Raising a lower bound with batches of operators: 7 electrons in 6 orbitals of CH₂=N···H···H with H1 1.42 Å from N and 0.89 Å from H6

The reacting complex CH₂=N···H···H, with H1 1.42 Å from N and 0.89 Å from H6, in a straight line. It lies in the xy plane. Bond lengths in Å: N–C 1.25. We keep 7 electrons in 6 localized ROHF/cc-pVDZ orbitals of the doublet, and freeze the other 10. Filled in the mean field: 1 = sp(N), 2 = σ(H1–H6), 3 = πz(N–C). Half filled: 4 = p(N). Empty: 5 = πz*(N–C), 6 = σ*(H1–H6).

Let a_p and b_p remove an up and a down electron from orbital p, and E_pq = a_p†a_q + b_p†b_q. Then H = Σ h_pq E_pq + ½ Σ (pq|rs) (E_pq E_rs − δ_qr E_ps) is defined by these rounded integrals, with h_pq = h_qp and (pq|rs) = (qp|rs) = (rs|pq). Any others are set to zero. That can drop small repulsion integrals, apart from their mean field, which we add to h. With that and the rounding, this H is only a model of the active space. Energies are in millihartree.
h11 = −3519, h22 = −2568, h33 = −2850, h44 = −3004, h55 = −2474, h66 = −2027, h12 = −189, h14 = −64, h16 = 203, h24 = −331, h26 = −230, h35 = −548, h46 = 257
(11|11) = 761, (11|22) = 319, (11|33) = 477, (11|44) = 571, (11|55) = 478, (11|66) = 379, (22|22) = 587, (22|33) = 251, (22|44) = 330, (22|55) = 242, (22|66) = 580, (33|33) = 510, (33|44) = 458, (33|55) = 507, (33|66) = 285, (44|44) = 564, (44|55) = 450, (44|66) = 376, (55|55) = 541, (55|66) = 277, (66|66) = 620
(12|12) = 14, (13|13) = 45, (14|14) = 82, (15|15) = 55, (16|16) = 32, (23|23) = 2, (24|24) = 57, (26|26) = 139, (34|34) = 17, (35|35) = 152, (36|36) = 4, (45|45) = 14, (46|46) = 55, (56|56) = 5
(11|12) = 26, (11|14) = −12, (11|16) = −94, (11|24) = 96, (11|26) = 43, (11|35) = 175, (11|46) = −94, (22|12) = 5, (22|14) = 54, (22|16) = 29, (22|24) = −60, (22|26) = 37, (22|35) = 45, (22|46) = 52, (33|12) = 14, (33|14) = −8, (33|16) = −46, (33|24) = 72, (33|26) = 26, (33|35) = 46, (33|46) = −75, (44|12) = 18, (44|16) = −53, (44|24) = 83, (44|26) = 23, (44|35) = 119, (44|46) = −88, (55|12) = 14, (55|14) = −7, (55|16) = −50, (55|24) = 71, (55|26) = 24, (55|35) = 14, (55|46) = −74, (66|12) = 16, (66|14) = 61, (66|16) = 18, (66|24) = −35, (66|26) = 58, (66|35) = 65, (66|46) = 38
(12|14) = 24, (12|16) = −8, (12|24) = 16, (12|26) = 27, (12|35) = 7, (12|46) = −10, (13|15) = 48, (13|23) = 2, (13|25) = 2, (13|36) = −8, (13|56) = −10, (14|16) = −9, (14|24) = −3, (14|26) = 11, (14|46) = 4, (15|23) = 2, (15|25) = 2, (15|36) = −9, (15|56) = −12, (16|24) = −26, (16|35) = −31, (16|46) = 31, (23|25) = 2, (23|34) = 5, (23|45) = 4, (24|26) = 37, (24|35) = 26, (24|46) = −47, (25|34) = 4, (25|45) = 4, (26|35) = 7, (26|46) = −24, (34|36) = −5, (34|45) = 14, (34|56) = −4, (35|46) = −31, (36|45) = −4, (36|56) = 4, (45|56) = −5

E₀ is the lowest energy of this finite-basis H for 7 electrons with total spin 1/2. ⟨H⟩ is linear in the moments γ_pq = ⟨E_pq⟩ and Γ(pq|rs) = ⟨E_pq E_rs⟩ − δ_qr γ_ps, the spin-free one- and two-electron reduced density matrices (RDMs). As H is real, we can take the state to be real, with γ_pq = γ_qp and Γ(pq|rs) = Γ(rs|pq) = Γ(qp|sr). Minimizing ⟨H⟩ over all values of the moments that meet a chosen set of necessary conditions is a semidefinite program, and gives a lower bound (the variational 2-RDM method, or bootstrap).

Our operators are the excitations E_pq, the triplet excitations M_pq = √6 b_p†a_q, the singlet pairs S_pq = b_q a_p + b_p a_q, the triplet pairs T_pq = √6 a_q a_p, the hole pairs S† and T†, and c_p = √2 a_p and c†. The square roots only clear fractions. Averaging a state over all directions of its spin leaves γ and Γ unchanged, so we always do so, for trial states too. Then γ and Γ determine the averages of our operators' products.

The N-representability conditions that we impose are:
- Sum rules, two for the number of electrons and one for the total spin: Σ γ_pp = 7, Σ_r Γ(pq|rr) = 6γ_pq and Σ Γ(pq|qp) = −12.
- Box bounds: 0 ≤ γ_pp ≤ 2, 0 ≤ Γ(pp|qq) ≤ 4, and any other γ is within ±1 and Γ within ±2.
- ⟨A†A⟩ ≥ 0 for each single operator A above.
- The square O†O has ⟨O†O⟩ ≥ 0 for every real combination O of the operators in a chosen basis, so that their moment matrix ⟨A†B⟩ is positive semidefinite. It has a block for each type of operator, and the constant 1 counts as type E. Complete blocks give the P (S, T), Q (S†, T†) and G (E, M) conditions.

This H is small enough to diagonalize, so we do that first. To make a trial state, we take the main kets of the exact lowest state, and optimize and round their amplitudes. This trial state, which we don't normalize, gives an upper bound. In its kets, pq creates the singlet pair a_p†b_q† + a_q†b_p†, pp creates a_p†b_p†, and a lone p creates a_p†.
ψ = 100|11 22 33 4⟩ − 20|11 22 55 4⟩ − 9|11 33 66 4⟩ − 7|11 33 46 2⟩ − 6|11 33 44 2⟩ + 5|11 22 45 3⟩ + 4|11 33 44 6⟩ − 4|22 33 55 4⟩ − 3|11 26 33 4⟩ − 3|16 33 44 2⟩ + 2|11 22 35 6⟩ − 2|11 33 66 2⟩ + 2|11 35 44 2⟩ + 2|11 55 66 4⟩ + 2|16 22 35 4⟩ + 2|22 33 44 1⟩ + |11 22 33 6⟩ + |11 46 55 2⟩ − |14 22 33 6⟩ + |15 22 36 4⟩ + |22 33 66 1⟩ − |22 33 66 4⟩
Its energy is U ≈ −12450.854, and its correlation energy, counted from its first ket, is 59. The orbitals hold 1.99, 1.97, 1.92, 1.01, 0.09 and 0.03 electrons, each rounded separately. By the gap we mean U minus the lower bound, and by a gain or loss a rise or fall of the lower bound. We also solve with complete blocks beforehand, and use that bound and E₀ to judge our progress and decide when to stop.

We start from 93 operators, and add 8 by a quick search that, after each solve, takes the candidate with the highest estimated gain per operator. That gives this basis:
Complete blocks: c, c†
Block E: all but E12, E13, E15, E21, E31, E34, E42, E43, E45, E51, E54, E61 and E64
Block M: all but M13, M15, M21, M24, M31, M42, M43, M46, M51, M54, M61 and M64
Block S: all but S12, S13, S15, S24, S34, S45 and S46
Block S†: all but S12†, S13†, S15†, S16†, S24†, S34†, S45† and S46†
Block T: T14, T23, T25, T26, T35, T36, T56
Block T†: T14†, T23†, T25†, T26†, T35†, T36†, T56†
The bound is then −12659.7.

For a large molecule, one solve for each operator is too slow, so here we add batches of up to 5. A candidate is an operator or small group that would give its block a negative eigenvalue at the minimizer, and its square is that of the lowest eigenvector. In each round we shortlist up to 80 candidates, by cheap estimates that use ψ. Choices are made before rounding, and ties or very near ties are broken arbitrarily. Gains, losses and computed bounds follow from the rounded gaps, so a very small gain or loss shows as zero. Moments, matrix entries, weights and other diagnostics are each rounded from unrounded values, so they can disagree in the last digits, or show as zero when small. Numbers are computed in floating point unless they are called proved. Proved bounds are rounded outwards, and the windows between them come from the printed numbers, as do percentages. By the minimizer we mean the optimal moments, taken near their analytic centre if they aren't unique.

If a square averages to −v at the minimizer, forcing it up to zero should raise the bound by about kv²/2, where k is its stiffness. A new operator often gains more than that, since it allows other squares too. One extra solve gives the stiffness of every square: 1/k = gᵀ(∇²Φ)⁻¹g, where g is the gradient of that average with respect to the independent moments, and Φ = −μ Σ log det is the interior-point solver's barrier, summed over the blocks and scalar inequalities, at the central path's point with μ = gap/200.

Candidates can overlap, if they push the minimizer the same way. With C_ij = g_iᵀ(∇²Φ)⁻¹g_j, the overlap of two is C_ij/√(C_ii C_jj), and a batch's joint estimate is the maximum of w·v − wᵀCw/2 over weights w ≥ 0. We fill batches in several ways: by violation per operator, by estimate per operator, by whatever adds most to the joint estimate per operator, and by estimate within each of the two most promising blocks, if that gives a full batch that is new. To offset the factors √6, we divide the violations in blocks M, T and T† by 3 before comparing them. We then solve again for each batch and keep the best. The gains of single candidates and pairs are shown only for comparison, and the pairs are mostly those with the lowest and highest overlaps.

The dual solution is a certificate: it writes ⟨H⟩ as the bound plus nonnegative terms, such as weighted squares. A term's slack is its value in ψ, so the slacks add up to the gap and show where the bound, or ψ, falls short. In a tight certificate, an operator's square can therefore have a large weight only if the operator nearly annihilates ψ. A certificate's split into squares isn't unique, so squares that we quote in different places can come from different splits.

Round 1. The gap is 208.8.
Terms with most slack, taking at most one from each block: the square of M26 + 0.46 M66 + 0.41 M44 − 0.34 M12 + … with weight 60 has 28; the square of E24 − 0.98 E22 − 0.7 E46 + 1.46 + … with weight 103 has 25.
The off-diagonal moments that lower the minimizer's energy most, relative to ψ, are γ12 = 0.25 (0.00 in ψ; coefficient −378 in ⟨H⟩, counting every term with this moment), Γ(11|46) = 0.35 (0.04 in ψ; coefficient −188 in ⟨H⟩) and Γ(33|46) = 0.42 (0.04 in ψ; coefficient −150 in ⟨H⟩).
The candidates in any of the batches:
add | lowest eigenvector of the enlarged matrix | eigenvalue −v | eigenvector's square in ψ | k | kv²/2 | gain
E12 | 0.7 E12 + 0.5 E35 + 0.3 E53 − 0.2 E55 + … | −3.1 | 0.14 | 45 | 216 | 84.1
E13 | 0.7 E13 − 0.4 E56 + 0.4 E32 + 0.3 E52 + … | −3.3 | 0.19 | 7.1 | 39 | 35.2
E15 | 0.7 E15 + 0.4 E32 + 0.4 E36 + 0.3 E52 + … | −3.3 | 0.19 | 7.2 | 39 | 31.3
E21 | 0.7 E21 + 0.5 E35 + 0.3 E53 − 0.2 E55 + … | −3.0 | 0.16 | 41 | 185 | 75.6
E31 | 0.7 E31 − 0.4 E65 + 0.4 E23 + 0.4 E25 + … | −3.4 | 0.09 | 7.6 | 44 | 29.8
M13 | 0.7 M13 − 0.5 M32 − 0.3 M52 − 0.3 M25 + … | −8.2 | 0.75 | 2.7 | 91 | 46.5
M15 | 0.7 M15 − 0.5 M32 − 0.3 M52 − 0.3 M23 + … | −8.5 | 0.74 | 3.1 | 112 | 46.2
M31 | 0.7 M31 − 0.5 M25 − 0.4 M23 − 0.2 M52 + … | −8.7 | 0.32 | 2.7 | 102 | 40.4
M42 | 0.6 M42 − 0.5 M26 − 0.4 M35 − 0.3 M11 + … | −2.7 | 1.3 | 6.1 | 22 | 32.8
M51 | 0.6 M51 − 0.5 M25 − 0.5 M23 − 0.3 M32 + … | −6.9 | 2.3 | 2.8 | 67 | 38.4
S12 | 0.7 S12 + 0.5 S55 + 0.4 S35 + 0.3 S33 + … | −6.0 | 1.1 | 5.4 | 97 | 32.0
S12† | 0.7 S12† + 0.4 S33† + 0.4 S35† + 0.3 S55† + … | −6.8 | 0.22 | 5.5 | 127 | 55.9
S13† | 0.8 S13† + 0.6 S25† − 0.1 S56† − 0.06 S23† + … | −1.1 | 0.04 | 30 | 18 | 20.9
T13† | 0.7 T13† + 0.7 T25† − 0.2 T23† + … | −2.7 | 0.04 | 11 | 40 | 19.9
T15† | 0.7 T23† + 0.7 T15† − 0.1 T25† − 0.07 T36† + … | −2.6 | 0.01 | 17 | 57 | 22.0
Some pairs of them:
one | other | overlap | gain from both
E13 | E31 | 0.99 | 36.5
M13 | M31 | 0.96 | 49.9
M13 | T15† | −0.08 | 51.4
S13† | T15† | −0.37 | 46.0
The batches:
filled by | candidates | sum of estimates | joint estimate | gain
most violated | S12†; S12; E31; E13; E15 | 346 | 138 | 113.7
highest estimates | E12; E21; S12†; M15; M31 | 742 | 345 | 126.2
best joint estimate | E12; S12†; T13†; T15†; S13† | 458 | 480 | 119.8
block E only | E12; E21; E31; E13; E15 | 523 | 262 | 126.5
block M only | M15; M31; M13; M51; M42 | 394 | 184 | 122.8
We keep E12, E13, E15, E21 and E31.

Round 2. The gap is 82.3.
Off the diagonal, the energy is lowered most by Γ(11|24) = −0.13 (0.13 in ψ; coefficient 192 in ⟨H⟩), Γ(24|26) = −0.60 (−0.04 in ψ; coefficient 74 in ⟨H⟩), Γ(24|33) = −0.12 (0.13 in ψ; coefficient 144 in ⟨H⟩) and Γ(24|44) = −0.10 (0.06 in ψ; coefficient 166 in ⟨H⟩).
The candidates in any of the batches:
add | eigenvector | −v | in ψ | k | kv²/2 | gain
E34 | 0.9 E34 + 0.4 E52 − 0.2 E56 + 0.1 E32 + … | −0.64 | 0.41 | 15 | 3.1 | 6.7
E42 | 0.7 E26 + 0.5 E42 − 0.4 E46 − 0.3 E16 + … | −0.37 | 0.16 | 240 | 16 | 24.4
E43 | 0.8 E25 + 0.6 E43 − 0.09 E65 + 0.03 E23 + … | −0.87 | 0.35 | 9.0 | 3.4 | 4.2
E45 | 0.8 E45 − 0.3 E63 − 0.3 E65 + 0.3 E23 + … | −0.38 | 0.24 | 22 | 1.6 | 4.1
E61 | 0.6 E35 + 0.5 E24 − 0.3 E16 − 0.2 E61 + … | −0.047 | 0.093 | 2000 | 2.2 | 7.5
M24 | 0.9 M24 − 0.3 M53 − 0.2 M62 − 0.1 M33 + … | −1.3 | 0.89 | 6.8 | 5.7 | 11.9
M42 | 0.6 M35 − 0.6 M42 + 0.5 M26 − 0.08 M53 + … | −2.0 | 0.87 | 4.7 | 9.4 | 19.1
S46 | 0.9 S46 + 0.3 S66 + 0.3 S22 − 0.09 S44 + … | −0.39 | 0.29 | 78 | 5.9 | 5.8
S13† | 0.9 S13† + 0.3 S23† − 0.2 S56† − 0.1 S25† + … | −0.056 | 0.035 | 270 | 0.4 | 1.1
S24† | 0.5 S22† − 0.5 S24† − 0.5 S11† − 0.3 S44† + … | −0.12 | 0.024 | 66 | 0.5 | 2.0
S34† | 0.9 S34† − 0.4 S56† + 0.3 S23† + 0.2 S25† + … | −0.51 | 0.29 | 23 | 3.0 | 5.4
S45† | 0.8 S23† + 0.6 S45† − 0.05 S36† − 0.04 S25† + … | −0.85 | 0.32 | 13 | 4.7 | 4.8
S46† | 0.8 S22† + 0.6 S46† + 0.09 S66† − 0.06 S11† + … | −0.82 | 0.27 | 32 | 11 | 10.4
Some pairs of them:
one | other | overlap | gain from both
E34 | E43 | 0.97 | 7.0
E34 | E45 | −0.47 | 14.8
E45 | S24† | 0.06 | 5.9
M24 | M42 | 0.93 | 22.7
The batches:
filled by | candidates | sum of estimates | joint estimate | gain
most violated | E43; S45†; S46†; M42; E34 | 31.6 | 17 | 23.0
highest estimates | E42; S46†; M42; M24; S46 | 48.0 | 20 | 36.9
best joint estimate | E42; S45†; S34†; E61; S24† | 26.4 | 30 | 44.2
block E only | E42; E43; E34; E61; E45 | 26.3 | 26 | 44.8
block S† only | S46†; S45†; S34†; S24†; S13† | 19.6 | 25 | 36.5
We keep E34, E42, E43, E45 and E61.

Round 3. The gap is 37.5.
Slack in each block or other part of the certificate, leaving out any that rounds to zero: single operators 1.2, E 24.8, M 6.3, S 3.0, S† 2.2.
Terms with most slack: the square of E46 + 0.96 E22 + 0.82 E66 − 2.32 + … with weight 143 has 12; the square of M26 + 0.85 M66 + 0.29 M11 + 0.29 M22 + … with weight 58 has 4.1.
The candidates in any of the batches:
add | eigenvector | −v | in ψ | k | kv²/2 | gain
E64 | 0.6 E26 + 0.6 E35 + 0.4 E24 − 0.3 E64 + … | −0.14 | 0.064 | 530 | 5.2 | 11.3
M46 | 0.8 M46 − 0.4 M35 − 0.4 M26 − 0.2 M66 + … | −0.31 | 0.12 | 55 | 2.6 | 5.6
M64 | 0.7 M26 + 0.5 M35 + 0.3 M64 − 0.2 M16 + … | −0.29 | 0.23 | 49 | 2.1 | 4.9
S24 | 0.7 S66 − 0.5 S55 − 0.4 S24 + 0.2 S44 + … | −0.33 | 0.17 | 38 | 2.1 | 4.6
S34 | 0.9 S56 − 0.4 S34 + 0.09 S25 + … | −0.13 | 0.12 | 73 | 0.6 | 0.9
S12† | 0.7 S12† − 0.6 S44† + 0.2 S14† + 0.2 S33† + … | −0.055 | 0.0066 | 76 | 0.1 | 0.4
S13† | S13† − 0.1 S25† + 0.1 S36† − 0.1 S56† + … | −0.027 | 0.015 | 1200 | 0.4 | 0.6
S16† | 0.7 S16† − 0.5 S35† + 0.3 S44† + 0.3 S26† + … | −0.019 | 0.0056 | 1300 | 0.2 | 0.6
S24† | 0.8 S24† − 0.5 S22† + 0.2 S33† + 0.2 S44† + … | −0.19 | 0.081 | 93 | 1.7 | 3.4
S34† | S34† − 0.2 S25† − 0.2 S56† + 0.05 S23† + … | −0.091 | 0.10 | 210 | 0.9 | 1.1
S46† | 0.5 S26† + 0.5 S22† − 0.4 S11† + 0.2 S46† + … | −0.059 | 0.030 | 450 | 0.8 | 2.1
Some pairs of them:
one | other | overlap | gain from both
M46 | M64 | 0.72 | 7.4
M46 | S24 | 0.21 | 8.2
S34 | S34† | 0.90 | 1.2
S12† | S16† | −0.27 | 1.2
The batches:
filled by | candidates | sum of estimates | joint estimate | gain
most violated | S24; S24†; E64; S34; M46 | 12.2 | 6.8 | 16.2
highest estimates | E64; M46; M64; S24; S24† | 13.7 | 6.8 | 16.6
best joint estimate | E64; S24†; S46†; S34†; S12† | 8.7 | 8.5 | 18.8
block S† only | S24†; S34†; S46†; S13†; S16† | 4.0 | 4.2 | 9.9
We keep E64, S12†, S24†, S34† and S46†.

Round 4. The gap is 18.72.
The candidates in any of the batches:
add | eigenvector | −v | in ψ | k | kv²/2 | gain
E51 | 0.8 E15 − 0.5 E36 − 0.2 E56 + 0.1 E51 + … | −0.019 | 0.017 | 3900 | 0.70 | 0.92
E54 | 0.7 E34 − 0.6 E36 − 0.2 E56 + 0.2 E54 + … | −0.047 | 0.055 | 540 | 0.60 | 0.92
M46 | 0.7 M46 − 0.6 M35 + 0.2 M53 + 0.1 M66 + … | −0.10 | 0.032 | 140 | 0.70 | 0.94
S24 | 0.8 S66 + 0.5 S44 + 0.2 S26 − 0.1 S24 + … | −0.019 | 0.013 | 900 | 0.16 | 0.56
S13† | S13† + 0.1 S23† − 0.1 S56† − 0.1 S34† + … | −0.021 | 0.010 | 1900 | 0.42 | 0.76
S45† | 0.7 S34† + 0.7 S23† + 0.2 S45† − 0.07 S36† + … | −0.046 | 0.049 | 550 | 0.58 | 0.82
Some pairs of them:
one | other | overlap | gain from both
E51 | S13† | 0.29 | 1.35
E54 | S45† | 0.35 | 1.31
M46 | S13† | −0.10 | 1.69
S24 | S13† | 0.01 | 1.31
The batches:
filled by | candidates | sum of estimates | joint estimate | gain
most violated | E54; S45†; M46; S13†; S24 | 2.46 | 2.0 | 3.83
highest estimates | E51; M46; E54; S45†; S13† | 3.00 | 2.3 | 3.74
best joint estimate | E51; M46; S45†; S13†; S24 | 2.56 | 2.4 | 3.75
We keep E54, M46, S24, S13† and S45†.

Round 5. The gap is 14.89.
Terms with most slack: the square of E22 + 0.94 E66 + 0.78 E16 − 2.92 + … with weight 118 has 2.2; the square of M26 + 0.7 M66 + 0.21 M14 − 0.21 M12 + … with weight 85 has 1.9.
The candidates in any of the batches:
add | eigenvector | −v | in ψ | k | kv²/2 | gain
E51 | 0.9 E15 − 0.5 E36 + 0.09 E23 + 0.08 E51 + … | −0.013 | 0.010 | 3200 | 0.27 | 0.59
M21 | 0.7 M11 + 0.5 M33 + 0.4 M16 + 0.3 M21 + … | −0.0066 | 0.012 | 1900 | 0.04 | 0.17
M24 | 0.8 M35 + 0.4 M24 + 0.2 M33 − 0.2 M53 + … | −0.012 | 0.015 | 590 | 0.04 | 0.11
M42 | 0.5 M26 + 0.5 M35 − 0.4 M22 − 0.09 M42 + … | −0.020 | 0.018 | 1700 | 0.34 | 0.72
M61 | 0.8 M35 − 0.3 M46 − 0.3 M16 + 0.05 M61 + … | −0.012 | 0.015 | 1300 | 0.09 | 0.33
M64 | 0.6 M66 + 0.4 M16 − 0.4 M35 − 0.05 M64 + … | −0.0069 | 0.016 | 2500 | 0.06 | 0.22
S46 | 0.7 S55 − 0.6 S46 − 0.4 S66 + 0.1 S33 + … | −0.014 | 0.0087 | 800 | 0.08 | 0.15
S15† | 0.7 S15† + 0.5 S13† − 0.5 S34† + 0.1 S25† + … | −0.0075 | 0.0093 | 3300 | 0.09 | 0.22
S16† | 0.6 S16† − 0.5 S35† − 0.3 S24† + 0.3 S22† + … | −0.011 | 0.0042 | 3300 | 0.20 | 0.46
T16† | 0.7 T35† − 0.5 T16† + 0.4 T14† − 0.3 T26† | −0.0084 | 0.0063 | 1100 | 0.04 | 0.07
Some pairs of them:
one | other | overlap | gain from both
E51 | S16† | 0.44 | 0.93
E51 | T16† | −0.19 | 0.79
M24 | T16† | 0.01 | 0.19
M61 | M64 | 0.32 | 0.54
The batches:
filled by | candidates | sum of estimates | joint estimate | gain
most violated | S46; E51; S16†; S15†; M42 | 0.98 | 0.85 | 1.92
highest estimates | M42; E51; S16†; M61; S15† | 0.99 | 0.79 | 2.17
best joint estimate | M42; E51; S15†; T16†; S46 | 0.82 | 0.94 | 1.89
block M only | M42; M61; M64; M24; M21 | 0.57 | 0.49 | 1.67
We keep E51, M42, M61, S15† and S16†. To see why E15 and E51 go together, note that E15|22 33 55 4⟩ = E51|11 22 33 4⟩. These kets have amplitudes −4 and 100 in ψ, so they cancel in E15 + 0.04 E51. Its square averages to 0.000077 in ψ, against 0.0030 for E15 alone. The new certificate has E51 in the square of E15 + 0.24 E13 − 0.16 E56 + 0.07 E51 + …, with weight 67, and its cross terms with E51 supply 10 of the coefficient 55 of Γ(15|15) in ⟨H⟩.

With 25 operators added, the bound is −12463.57 and the gap is 12.72. We stop here, because little is left to gain in this way.

To judge what completing one block would gain, we can add up kv²/2 over the negative eigenvectors that it would have at the last minimizer:
block | lowest eigenvalue | Σ kv²/2 | gain
M | −0.020 | 0.40 | 0.82
S | −0.017 | 0.11 | 0.15
T | −0.0077 | 0.02 | 0.05
T† | −0.0087 | 0.06 | 0.15
Completing every block, which gives all of P, Q and G, would leave a gap of 11.61. Adding the T1 and T2 conditions as well, ⟨O†O + OO†⟩ ≥ 0 for every cubic O, would leave 3.28.

The sum-of-squares certificate for the conditions that we chose, rounded to rational numbers and verified in exact arithmetic, proves E₀ ≥ −12463.58. These are some of its main squares:
weight | operator | slack
242 | E66 + 0.94 E22 + 0.54 E46 − 1.57 + … | 1.4
193 | E35 − 0.48 E55 − 0.45 E33 + 1.23 + … | 0.9
136 | M26 + 0.28 M66 + 0.13 M11 − 0.1 M62 + … | 1.0
121 | E26 + 0.38 E24 + 0.31 E14 + 0.65 + … | 0.6
35 | M35 + 0.3 M55 − 0.29 M46 − 0.21 M53 + … | 0.6
18 | E55 + 0.98 E33 + 0.89 E46 − 1.96 + … | 0.3
The sum E22 + E66 counts the electrons in σ(H1–H6) and σ*(H1–H6) together, and that number fluctuates much less than its parts: its variance is 0.0088 in ψ, against 0.045 for E66 alone.
The sum E33 + E55 counts the electrons in πz(N–C) and πz*(N–C) together, and that number fluctuates much less than its parts: its variance is 0.0060 in ψ, against 0.16 for E55 alone.
Note that M26|11 33 66 4⟩ = −M62|11 22 33 4⟩. These kets have amplitudes −9 and 100 in ψ, so they cancel in M26 − 0.09 M62. Its square averages to 0.023 in ψ, against 0.070 for M26 alone.

With the trial state, we have proved −12463.58 ≤ E₀ ≤ −12450.85, a window of 12.73, or 22% of ψ's correlation energy. Our earlier diagonalization gave E₀ ≈ −12452.52, so the lower bound is off by 11.06 and the upper by 1.67.